Casimir bounds for Mn₆Fe₂ as a 2×4 grid

Sites 1, 4…8 are Mn³⁺ (s = 2); sites 2, 3 are Fe³⁺ (s = 5/2). H = Σ J Sᵢ·Sⱼ over 10 bonds (model values, cm⁻¹):
J = 30 on 1–2, 2–6, 3–4, 3–7
J = 20 on 2–3
J = 6 on 1–5, 4–8, 5–6, 6–7, 7–8
Bound E₀, the lowest of its 562,500 energies, by splitting H into solvable pieces.

Bounds are rounded outwards (lower ones down, upper ones up). Gaps, the slack and its shares come from the printed numbers.

If H is a sum of pieces, E₀ is at least the sum of their lowest eigenvalues. S(A) sums the spins on the sites A, so S(A)² = Σ s(s+1) + 2Σ Sᵢ·Sⱼ. Two such spins of sizes a and b, coupled to c (written a ⊗ b → c), have S(A)·S(B) = [c(c+1) − a(a+1) − b(b+1)]/2. Images are under (1 4)(2 3)(5 8)(6 7).

Minimizing each bond, E₀ ≥ −4×30×2×(5/2 + 1) − 5×6×2×(2 + 1) − 20×(5/2)×(5/2 + 1) = −1195. That would need S₂·S(1,3,6) = −2×7 − 8.75 = −22.75, below its minimum −18.75.

A star is a site with some of its neighbours. A linear program shares the couplings among stars:
  10 S₂·S(1,3,6) ≥ −10×(5/2)×(13/2 + 1) = −187.5; likewise S₃·S(2,4,7)
  3 S₆·S(2,5,7) ≥ −3×2×(13/2 + 1) = −45; likewise S₇·S(3,6,8)
  6 S₁·S(2,5) ≥ −6×2×(9/2 + 1) = −66; likewise S₄·S(3,8)
  14 S₂·S(1,6) ≥ −14×(5/2)×(4 + 1) = −175; likewise S₃·S(4,7)
  3 S₆·S(2,5) ≥ −3×2×(9/2 + 1) = −33; likewise S₇·S(3,8)
Pairs in several pieces get their full J: 14 + 10 + 6 = 30 on 1–2; 2×10 = 20 on 2–3; 14 + 10 + 2×3 = 30 on 2–6; 2×3 = 6 on 5–6, 6–7 (and pairs equivalent by symmetry). So E₀ ≥ −2×187.5 − 2×45 − 2×66 − 2×175 − 2×33 = −1013. Bicliques such as S(1,6)·S(2,5) gain nothing.

Any state's mean energy bounds E₀ from above. A collinear state with 2, 4, 5, 7 down satisfies every bond and gives −4×150 − 125 − 5×24 = −845. In a coupled state Sᵢ acts as gᵢS(A) (projection theorem), with g = 1 at first. Joining A to B adds the energy K times the product S(A)·S(B), where K = Σ J gᵢgⱼ over the bonds between them:
  Align S(1,6,8) to 6: g = 1/3.
  Align S(2,4,7) to 13/2: g = 4/13 for s = 2 and 5/13 for s = 5/2.
  S(2,4,7) with S₃, 13/2 ⊗ 5/2 → 4: product (20 − 48.75 − 8.75)/2 = −18.75, K = 20×(5/13) + 2×30×(4/13) = 340/13, energy −6375/13; g scales by (48.75 − 18.75)/20 = 3/2 and −1/2.
  S(2,3,4,7) with S₅, 4 ⊗ 2 → 6: product (42 − 20 − 6)/2 = 8, K = 0, energy 0; g scales by (20 + 8)/42 = 2/3 and 1/3.
  S(1,6,8) with S(2,3,4,5,7), 6 ⊗ 6 → 0: product (0 − 42 − 42)/2 = −42, K = 2×30×(1/3)×(5/13) + 2×6×(1/3)×(1/3) + 3×6×(4/13)×(1/3) = 424/39, energy −5936/13.
So E₀ ≤ −6375/13 − 5936/13 = −947, with S = 0.

method | certified E₀ | relative gap to −976.71
10 bonds | ≥ −1195.00 | 22%
+ 20 stars | ≥ −1013.00 | 3.7%
+ 3 bicliques | ≥ −1013.00 | 3.7%
+ mixtures of S(A)², S(B)², S(A)·S(B) (0.2 s) | ≥ −1013.00 | 3.7%
SDP, ⟨O†O⟩ ≥ 0 for O linear in the spins (16 moments, <0.1 s) | ≥ −1224.49 | 25%
SDP, O quadratic (230 moments, 0.1 s) | ≥ −978.09 | 0.14%
collinear | ≤ −845.00 | 13%
coupled | ≤ −947.00 | 3.0%
matrix-product state (78 multiplets kept, S = 0, 0.8 s) | ≤ −976.71 | 0

Uncertified ⟨Sᵢ·Sⱼ⟩, averaged over images, in the matrix-product state (coupled state in brackets): −6.01 (−5.58) on 1–2, −4.66 (−4.49) on 1–5, −6.19 (−7.21) on 2–3, −5.96 (−5.58) on 2–6, −4.56 (−4.49) on 5–6, −4.05 (−4.31) on 6–7. The last split's slack, −976.71 + 1013 = 36.29, divides among its pieces by how far their means in that state (from unrounded correlations) exceed their minima:
piece | mean | minimum | share with images
14 S₂·S(1,6) | −167.55 | −175 | 41%
10 S₂·S(1,3,6) | −181.6 | −187.5 | 33%
6 S₁·S(2,5) | −64.0 | −66 | 11%
3 S₆·S(2,5) | −31.54 | −33 | 8%
3 S₆·S(2,5,7) | −43.7 | −45 | 7%